A dodecomino in the magnetic field B = 1.5

· · · ■ ·
· · ■ ■ ■
· ■ ■ ■ ■
■ ■ ■ ■ ·

These unit squares have the origin at the picture's lower left corner. Bound the lowest eigenvalue λ₁ of the continuum (−i∇ − A)², with curl A = B and hard walls.

Bounds, including that on |A|, are rounded outwards (lower ones down, upper ones up). Percentages come from the printed bounds.

The flux is 1.5×12/2π = 2.86 quanta. Take A = B(0.1x − 0.5y + 0.5, 0.5x − 0.1y − 1.2).

hull corner | A/B | squared
(5, 1) | (0.5, 1.2) | 1.69
(5, 3) | (−0.5, 1) | 1.25
(4, 4) | (−1.1, 0.4) | 1.37
(3, 4) | (−1.2, −0.1) | 1.45
(0, 1) | (0, −1.3) | 1.69
(0, 0) | (0.5, −1.2) | 1.69
(4, 0) | (0.9, 0.8) | 1.45

So |A| ≤ 1.3B, and by the triangle inequality no √λₙ moves faster than 1.3 per unit of B. If the bound so carried for level n exceeds Ritz value n − 1, Lehmann–Goerisch restores tight lower bounds below n. Each step thus spends at least one level. At B = 0, where Lehmann–Goerisch starts the chain from Liu's bound on a higher level, 2.2300 ≤ λ₁ ≤ 2.2303. Each row carries one bound to the next field, checks it against the Ritz value below it, and encloses λ₁ there.

at the old B | new B | carried bound | Ritz | λ₁
λ₁₉ ≥ 27.67 | 0.13 | (√27.67 − 0.169)² ≥ 25.92 | λ₁₈ ≤ 25.61 | 2.232 to 2.233
λ₁₈ ≥ 25.38 | 0.16 | (√25.38 − 0.039)² ≥ 24.98 | λ₁₇ ≤ 24.76 | 2.233 to 2.234
λ₁₇ ≥ 24.59 | 0.3 | (√24.59 − 0.182)² ≥ 22.81 | λ₁₆ ≤ 22.62 | 2.242 to 2.243
λ₁₆ ≥ 22.45 | 0.39 | (√22.45 − 0.117)² ≥ 21.35 | λ₁₅ ≤ 21.20 | 2.251 to 2.252
λ₁₅ ≥ 21.10 | 0.49 | (√21.10 − 0.13)² ≥ 19.92 | λ₁₄ ≤ 19.81 | 2.263 to 2.265
λ₁₄ ≥ 19.72 | 0.56 | (√19.72 − 0.091)² ≥ 18.92 | λ₁₃ ≤ 18.80 | 2.274 to 2.275
λ₁₂ ≥ 18.61 | 0.76 | (√18.61 − 0.26)² ≥ 16.43 | λ₁₁ ≤ 16.31 | 2.311 to 2.312
λ₁₁ ≥ 16.24 | 0.9 | (√16.24 − 0.182)² ≥ 14.80 | λ₁₀ ≤ 14.64 | 2.343 to 2.344
λ₁₀ ≥ 14.56 | 0.95 | (√14.56 − 0.065)² ≥ 14.06 | λ₉ ≤ 13.91 | 2.356 to 2.357
λ₉ ≥ 13.86 | 1 | (√13.86 − 0.065)² ≥ 13.38 | λ₈ ≤ 13.27 | 2.369 to 2.371
λ₈ ≥ 13.21 | 1.15 | (√13.21 − 0.195)² ≥ 11.83 | λ₇ ≤ 11.70 | 2.414 to 2.415
λ₇ ≥ 11.61 | 1.27 | (√11.61 − 0.156)² ≥ 10.57 | λ₆ ≤ 10.48 | 2.454 to 2.455
λ₆ ≥ 10.40 | 1.41 | (√10.40 − 0.182)² ≥ 9.259 | λ₅ ≤ 9.054 | 2.505 to 2.506
λ₅ ≥ 8.991 | 1.5 | (√8.991 − 0.117)² ≥ 8.303 | λ₄ ≤ 7.539 | 2.54097 to 2.54136

After 14 steps with 2006 quintic functions (6.1 s), 2.54097 ≤ λ₁ ≤ 2.54136, a width of 0.13% of the magnetic shift, which is about 2.54136 − 2.2300 = 0.31136. Also 4.027 ≤ λ₂ ≤ 4.029 and 6.060 ≤ λ₃ ≤ 6.063. The Landau bound λ₁ ≥ B reaches 59% of λ₁, and the diamagnetic bound, which is the field-free 2.2300, reaches 88%. Uncertified, the field-free state has the position covariance C ≈ [0.397, 0.142; 0.142, 0.324], so its shift B² det C/tr C ≈ 0.338 in the best linear gauge is 1.09 times the true one.